The third electron miniband of a CdTe/CdMgTe superlattice with seven layers in 13.7 nm

At zero in-plane momentum, an electron's envelope u(z) has H = −(d/dz) p (d/dz) + V, with p = (38.1/m) meV nm² for a relative mass m. These model layers repeat without end:

layer | material | d (nm) | V (meV) | m
1 | Cd0.7Mg0.3Te | 1.5 | 360 | 0.12
2 | CdTe | 3 | 0 | 0.1
3 | Cd0.7Mg0.3Te | 1.5 | 360 | 0.12
4 | CdTe | 3 | 0 | 0.1
5 | Cd0.9Mg0.1Te | 1 | 120 | 0.11
6 | Cd0.7Mg0.3Te | 1.2 | 360 | 0.12
7 | CdTe | 2.5 | 0 | 0.1

Enclose miniband 3 for all Bloch vectors, in meV.

All bounds are rounded outwards (lower ones down, upper ones up). Widths, gaps and percentages come from the printed bounds.

A free (Neumann) cut lets u jump, so it can only lower the levels. A hard (Dirichlet) one forces u = 0, and can only raise them. Neither leaves any dependence on the Bloch vector. Cutting all seven interfaces leaves boxes with levels V + p(jπ/d)², from j = 0 if free and j = 1 if hard. Here p ≈ 317.5, 381, 317.5, 381, 346.36, 317.5, 381 and pπ²/d² ≈ 1393, 418, 1393, 418, 3418, 2176, 602. Rounded outwards, the free levels start 0, 0, 0, 120 and the hard ones 418, 418, 602, 1672.

Cutting through the middles of layers 1, 3 and 6 leaves three wells.

between layers | lowest free levels ≥ | lowest hard levels ≤
1 and 3 | 93.4, 388.4 | 186.9, 753.5
3 and 6 | 84.3, 314.2 | 142.6, 557.8
6 and 1 | 104.4, 469.6 | 250.9, 1014.5

Sorted, these put miniband 3 in [104.4, 250.9] and miniband 4 above 314.2, which proves a gap between them.

Each level is certified by a count. A layer's solution with end values u and w gives ⟨H − E⟩ = a(u² + w²) − 2buw, where q = √(|E − V|/p), a = pq cot qd and b = pq/sin qd (hyperbolic if E < V). Adding these forms gives an exact Schur complement, a cyclic matrix in which neighbouring interfaces couple by −b (the last by +b if u is antiperiodic). So the levels below E number Σ ⌊qd/π⌋, over layers with E > V, plus that matrix's negative pivots (Wittrick–Williams).

By Floquet theory the bottom of miniband 3 is the third periodic level. At E = 170.3, with p and q unrounded in the later columns:

layer | E − V | q | qd | a | b
1 | −189.7 | 0.7730 | 1.159 | 298.98 | 170.75
2 | 170.3 | 0.6686 | 2.006 | −118.34 | 280.87
3 | −189.7 | 0.7730 | 1.159 | 298.98 | 170.75
4 | 170.3 | 0.6686 | 2.006 | −118.34 | 280.87
5 | 50.3 | 0.3811 | 0.381 | 329.43 | 354.89
6 | −189.7 | 0.7730 | 0.928 | 336.44 | 230.13
7 | 170.3 | 0.6686 | 1.671 | −25.72 | 256.02

From the interface before layer 1, the diagonal is 273.26, 180.64, 180.64, 180.64, 211.09, 665.87, 310.72 and the corner entry −256.02. These rounded entries have pivots 273, 73.9, −886, 214, −158, 1461, 0.50, of the same signs as the exact ones, so the count is 0 + 2 = 2 and the bottom is above 170.3.

The top of miniband 3 is the third antiperiodic level. At E = 193.3:

layer | E − V | q | qd | a | b
1 | −166.7 | 0.7246 | 1.087 | 289.11 | 175.10
2 | 193.3 | 0.7123 | 2.137 | −172.44 | 321.53
3 | −166.7 | 0.7246 | 1.087 | 289.11 | 175.10
4 | 193.3 | 0.7123 | 2.137 | −172.44 | 321.53
5 | 73.3 | 0.4600 | 0.460 | 321.58 | 358.89
6 | −166.7 | 0.7246 | 0.870 | 328.13 | 233.97
7 | 193.3 | 0.7123 | 1.781 | −57.82 | 277.47

From the interface before layer 1, the diagonal is 231.29, 116.67, 116.67, 116.67, 149.14, 649.71, 270.31 and the corner entry 277.47. These rounded entries have pivots 231, −15.9, 6622, 112, −774, 816, −0.63, of the same signs as the exact ones, so the count is 0 + 3 = 3 and the top is below 193.3.

Bisecting on the same count gives the levels for each choice of cut:

cut at | bottom ≥ | top ≤ | excess over the last row's width | time
every interface | 0 | 602 | 2532% | –
every barrier | 104.4 | 250.9 | 541% | 0.4 s
middle of layer 1 only | 146.6 | 199.0 | 129% | 78 ms on average
middle of layer 2 only | 148 | 364 | 844% | –
middle of layer 3 only | 169.7 | 194.9 | 10% | –
middle of layer 4 only | 149 | 344 | 753% | –
middle of layer 5 only | 163.3 | 197.8 | 51% | –
middle of layer 6 only | 155.7 | 215.6 | 162% | –
middle of layer 7 only | 167 | 364 | 761% | –
no cut | 170.37 | 193.24 | – | 0.1 s

The free cut in layer 1 loses about 24 at the bottom. Adding γu² just after it and subtracting γu² just before it changes nothing in the uncut crystal, but makes the bound 166.40 at γ = −320, 170.37 at γ = −630 and 166.65 at γ = −1300 meV nm. These γ are chosen from the uncut crystal's edge state, as about half, once and twice its p(du/dz)/u ≈ −631 there.

With no cut, the bottom is also at most 170.38 and the top at least 193.23, so the width lies in [22.85, 22.87]. Miniband 2 ends in [140.35, 140.36], so the gap below lies in [30.01, 30.03]. Miniband 4 starts in [366.88, 366.89], so the gap above lies in [173.64, 173.66].